Moment bounds for a linear bridge between formally e_g¹ and e_g³ ions

The cluster has five orbitals and six electrons, with model parameters in eV:
- ion A: orbitals z² and x²−y² at ε = 0, with x²−y² raised by 1; U = 6, J = 1
- ligand L: orbital z at ε = −4; U = 4
- ion B: orbitals z² and x²−y² at ε = −10.5, with z² raised by 1; U = 6, J = 1
Each atom has Σ εᵢnᵢ + U Σ nᵢ↑nᵢ↓, plus Kanamori's (U − 5J/2)nᵢnⱼ − 2J Sᵢ·Sⱼ + J(c†ᵢ↑c†ᵢ↓cⱼ↓cⱼ↑ + h.c.) for each pair of its orbitals. The hopping −t Σσ (c†ᵢσ cⱼσ + h.c.) has t = 1.2 for A(z²)–L(z) and B(z²)–L(z).

E(S) is this finite model's lowest energy with total spin S, measured from −21.5 eV, the rounded minimum without hopping. Do high-degree operators on single atoms or bilinears between atoms give the better lower bound?

Bounds are rounded outwards (lower ones down, upper ones up). Gaps and percentages come from the printed numbers, and those marked ≤ are rounded up.

Writing n(s) for n electrons with spin s, the interacting atoms have these lowest energies at and near their fillings:
- A: 0(0) at 0; 1(1/2) at 0; 2(0) at 5.586; 2(1) at 4
- L: 0(0) at 0; 1(1/2) at −4; 2(0) at −4
- B: 2(0) at −15.414; 2(1) at −17; 3(1/2) at −17.5; 4(0) at −14

Without hopping, a lowest state has 1(1/2) on A, 2(0) on L and 3(1/2) on B, at −4 − 17.5. With it, numerical eigenvectors give E(0) ≤ −0.70349, E(1) ≤ −0.57622 and E(2) ≤ 3.4442. For certified lower bounds we minimize ⟨H⟩ over symmetric moments that make ⟨X†Y⟩ positive semidefinite for X and Y in one list for the whole cluster, in a state annihilated by Σnᵢ − 6, by the total Sᶻ − S and S⁺, and by operators that lead to an impossible sector. The list always has 1, c, c† and the bilinears within each atom.

One route adds the bilinears between atoms, which gives the D, Q and G conditions. The other makes each interacting atom's density matrix positive, and adds the spin-½ parts of its cubic operators c†cc and quintic ones c†c†ccc, with adjoints, in which just one orbital, a hopping one, appears an odd number of times. For example, with A's orbitals numbered in order, the commutator of c₁↑ with that atom's energy is 6n₁↓c₁↑ + 3n₂↑c₁↑ + 4n₂↓c₁↑ − S⁻₂c₁↓ + c†₁↓c₂↓c₂↑. Spin dressing adds Sᶻc↑ + S⁻c↓, with an ion's spin and another atom's hopping electron.

constraints | moments for each S | seconds | E(0) ≥ | E(1) ≥ | gap/|E(0)|
atomic density matrices | 49, 91 | 0.1 | −1.368 | −0.678 | 94%
those + cubic | 91, 175 | 0.3 | −0.805 | −0.57634 | 14%
those + cubic + quintic | 163, 319 | 0.5 | −0.7711 | −0.57633 | 9.6%
DQG | 76, 165 | 0.2 | −0.70364 | −0.57623 | 0.021%
DQG + atomic density matrices | 82, 175 | 0.3 | −0.70362 | −0.57623 | 0.018%
both routes | 178, 367 | 0.3 | −0.70354 | −0.57623 | ≤0.01%
both + spin dressing | 218, 459 | 0.7 | −0.70354 | −0.57623 | ≤0.01%

For the singlet, which hopping takes down to −0.703 eV, DQG ends within 0.15 meV, while the atomic route leaves 67.61 meV. The trial states put the triplet 127.27 meV above the singlet, and the table proves at least 127.26 meV. These are some uncertified optimal moments for S = 0, each rounded on its own, where a hop is Σσ (c†c + h.c.).

mean of | first row | with cubic | DQG | last row | trial state, symmetrized
electrons in A(z²) | 1.000 | 0.962 | 1.023 | 1.022 | 1.022
electrons in A(x²−y²) | 0.000 | 0.143 | 0.002 | 0.001 | 0.001
electrons in L(z) | 1.725 | 1.798 | 1.839 | 1.839 | 1.839
electrons in B(z²) | 1.275 | 1.097 | 1.137 | 1.137 | 1.137
electrons in B(x²−y²) | 2.000 | 2.000 | 2.000 | 2.000 | 2.000
spin squared on A | 0.750 | 0.837 | 0.704 | 0.704 | 0.704
spin squared on B | 0.544 | 0.674 | 0.645 | 0.645 | 0.645
hop A(z²)–L(z) | 1.048 | 0.686 | 0.542 | 0.541 | 0.541
hop L(z)–B(z²) | 0.893 | 0.712 | 0.672 | 0.673 | 0.672
spin product of A and B | −0.544 | −0.680 | −0.617 | −0.617 | −0.617

Scaling every hopping changes the comparison as follows.

S | factor | E(S) ≤ | with cubic | gap | DQG | gap
0 | 0.25 | −0.041306 | −0.0477 | 15% | −0.041308 | ≤0.01%
0 | 0.5 | −0.16820 | −0.1920 | 14% | −0.16822 | ≤0.02%
0 | 2 | −2.7655 | −3.059 | 11% | −2.7671 | 0.058%
0 | 4 | −8.5182 | −8.907 | 4.6% | −8.5247 | 0.076%
1 | 0.25 | −0.040631 | −0.040633 | ≤0.01% | −0.040632 | ≤0.01%
1 | 0.5 | −0.15806 | −0.15808 | ≤0.02% | −0.15807 | ≤0.01%
1 | 2 | −2.31581 | −2.3543 | 1.7% | −2.31582 | ≤0.01%
1 | 4 | −8.02531 | −8.0658 | 0.50% | −8.02532 | ≤0.01%